An entropy bound for a polygonal well

(a) A particle in the plane has H = −∇² + N² (ħ²/2m = 1), where N = max[|2y − 3x|, |−3x − 3y|, |−2x − 3y|]. Enclose its lowest energy E₀.
(b) As in (a), with N = max[|2y − 3x|, |−6x − y|, |−3x − 3y|, |−2x − 3y|].

Bounds are rounded outwards (lower ones down, upper ones up). Percentage gaps come from the rounded numbers as printed.

(a) Cut the polygon N ≤ 1 into triangles from the origin, which come in opposite pairs. Half of the polygon's sides are
  2y − 3x = 1 from (−1/13, 5/13) to (−1/3, 0): area 5/78, |∇N|² = 13
  −3x − 3y = 1 from (−1/3, 0) to (0, −1/3): area 1/18, |∇N|² = 18
  −2x − 3y = 1 from (0, −1/3) to (1/13, −5/13): area 1/78, |∇N|² = 13
So its area is A = 2(5/78 + 1/18 + 1/78) = 31/117, and |∇N|² has the mean μ = 2(5/6 + 1 + 1/6)/(31/117) = 468/31.

The logarithmic Sobolev inequality and Gibbs's principle give βE₀ ≥ 2 + ln(πβ/Z) for every β > 0, where Z = ∫exp(−βN²) = A/β. The best β makes the right side 2. The logarithmic Sobolev bound is E₀ ≥ 2√(π/A) = 2√(117π/31) = 6√403·√π/31 > 6.88.

A maximum exceeds an average, so N² ≥ (1/2)(2y − 3x)² + (1/2)(−3x − 3y)² = 9x² + 3xy + 13y²/2. With that oscillator's matrix M, E₀ ≥ √(tr M + 2√det M) = √(31/2 + 2√(225/4)) = √122/2 > 5.52, which is worse.

The state exp(−aN²/2) has the energy μa + 1/a. The best width of the trial state gives E₀ ≤ 2√μ = 2√(468/31) = 12√403/31 < 7.78.

So 6.88 ≤ E₀ ≤ 7.78, a gap of 12% of the upper bound. A grid gives about 7.04 (uncertified).

(b) Half of the polygon's sides are
  2y − 3x = 1 from (−1/13, 5/13) to (−1/5, 1/5): area 2/65, |∇N|² = 13
  −6x − y = 1 from (−1/5, 1/5) to (−2/15, −1/5): area 1/30, |∇N|² = 37
  −3x − 3y = 1 from (−2/15, −1/5) to (0, −1/3): area 1/45, |∇N|² = 18
  −2x − 3y = 1 from (0, −1/3) to (1/13, −5/13): area 1/78, |∇N|² = 13
So its area is A = 2(2/65 + 1/30 + 1/45 + 1/78) = 116/585, and |∇N|² has the mean μ = 2(2/5 + 37/30 + 2/5 + 1/6)/(116/585) = 1287/58.

The logarithmic Sobolev bound is E₀ ≥ 2√(π/A) = 2√(585π/116) = 3√1885·√π/29 > 7.96.

A maximum exceeds an average, so N² ≥ (2/3)(−6x − y)² + (1/3)(−3x − 3y)² = 27x² + 14xy + 11y²/3. With that oscillator's matrix M, E₀ ≥ √(tr M + 2√det M) = √(92/3 + 2√50) = √(92/3 + 10√2) > 6.69, which is worse.

The best width of the trial state gives E₀ ≤ 2√μ = 2√(1287/58) = 3√8294/29 < 9.43.

So 7.96 ≤ E₀ ≤ 9.43, a gap of 16% of the upper bound. A grid gives about 8.57 (uncertified).